Five quantum particles joined as a network of 6 bonds: bounds from springs

Five distinguishable particles of mass 1, except that numbers 4 and 5 have mass 2, move in the two-dimensional continuum at zero total momentum. They are bonded along 12, 24, 25, 34, 35, 45, and H = Σpᵢ²/2mᵢ + Σ_bonds v(r), with ħ = 1. Bound the ground-state energy E for v = ln r and v = r⁴.

Bounds are rounded outwards (lower ones down, upper ones up), and the constants in their formulas in the safe direction. Percentages come from the printed numbers.

If the kinetic energy is at least Σap², with each p conjugate to its bond, then E is at least the sum of the lowest levels e(a) of ap² + v. The naive split divides each particle's 1/2m equally among its bonds. Any springs kr²/2 on the bonds give a split that wastes nothing: if their ground state has ⟨r²⟩ = D on a bond, then a = kD²/2 and p = Σₗ⟨rₗ·r⟩pₗ/⟨r²⟩ (optimized Hall–Post). In the tables D, a and e are rounded down in turn, and sums count each bond of a row. For k = 1 the normal modes' z = ω² solve (z − 2)(z³ − 7z² + 14z − 7) = 0, and are 0.753, 2, 2.45, 3.80, so Σω = ΣD ≈ 5.80.
bonds | naive a | D | a
12 | 1/2 + 1/6 = 2/3 | 1.32059 | 0.87197
24, 25 | 1/6 + 1/12 = 1/4 | 0.92117 | 0.42427
34, 35 | 1/4 + 1/12 = 1/3 | 0.96272 | 0.46341
45 | 1/12 + 1/12 = 1/6 | 0.70710 | 0.24999

For v = ln r, scaling gives e(a) ≥ 0.526508 + (ln a)/2. The best springs obey k ∝ 1/D, solved by iteration (0.04 s) and rounded.
bond | naive e | e at k = 1 | tuned k | D | a | e
12 | 0.3237 | 0.4580 | 0.36 | 2.14705 | 0.82976 | 0.4331
24 (×2) | −0.1667 | 0.0978 | 0.7 | 1.09868 | 0.42248 | 0.0957
34 (×2) | −0.0228 | 0.1419 | 0.67 | 1.15282 | 0.44521 | 0.1219
45 | −0.3694 | −0.1667 | 1 | 0.77037 | 0.29673 | −0.0810
Summing over bonds gives E ≥ −0.4247 (naive), 0.7707 (k = 1) and 0.7873 (tuned k). Parabolas α + 1.68 kr²/2 that touch v lie above it, so envelope theory gives Σα + Σω ≤ −3.2884 + 4.6263 × √1.68, and E ≤ 2.7080. A Gaussian with variances sD has ⟨H⟩ ≤ 1.1566/s + 3 ln s + 0.83574, so E ≤ 0.9764 at s = 0.386. Write it as exp(−ρ²/4s). Any function of this hyperradius ρ sees at most −0.57830∇² + 6 ln ρ − 5.0120 in 8 dimensions, the operator that reproduces those terms, so E ≤ 0.9169. A sum of 50 Gaussians reaches 0.8460 (7.4 s).
Thus 0.7873 ≤ E ≤ 0.8460. Relative to ⟨T⟩ = 3, the three splits fall short by 42%, 2.5% and 2.0%, and the envelope misses by 62%. Tuning the springs closes 22% of the gap left at k = 1.

For v = r⁴, scaling gives e(a) ≥ 2.34482 a^(2/3). The best springs obey k ∝ D, solved by iteration (0.04 s) and rounded.
bond | naive e | e at k = 1 | tuned k | D | a | e
12 | 1.7894 | 2.1401 | 1 | 1.33169 | 0.88669 | 2.1641
24 (×2) | 0.9305 | 1.3239 | 0.78 | 1.04555 | 0.42633 | 1.3282
34 (×2) | 1.1272 | 1.4041 | 0.81 | 1.08274 | 0.47479 | 1.4270
45 | 0.7101 | 0.9305 | 0.63 | 0.83770 | 0.22104 | 0.8572
Summing over bonds gives E ≥ 6.6149 (naive), 8.5266 (k = 1) and 8.5317 (tuned k). Parabolas α + 3.06 kr²/2 that touch v lie below it, so envelope theory gives Σα + Σω ≥ −2.2976 + 5.2445 × √3.06, and E ≥ 6.8765. A Gaussian with variances sD has ⟨H⟩ ≤ 1.3112/s + 56.050 s², so E ≤ 8.6645 at s = 0.227. Functions of its hyperradius see at most −0.65560∇² + 0.70063 ρ⁴ in 8 dimensions, so E ≤ 8.6085. A sum of 50 Gaussians reaches 8.5629 (1.7 s).
Thus 8.5317 ≤ E ≤ 8.5629. Relative to the best upper bound, the three splits fall short by 23%, 0.42% and 0.36%, and the envelope misses by 20%. Tuning the springs closes 14% of the gap left at k = 1.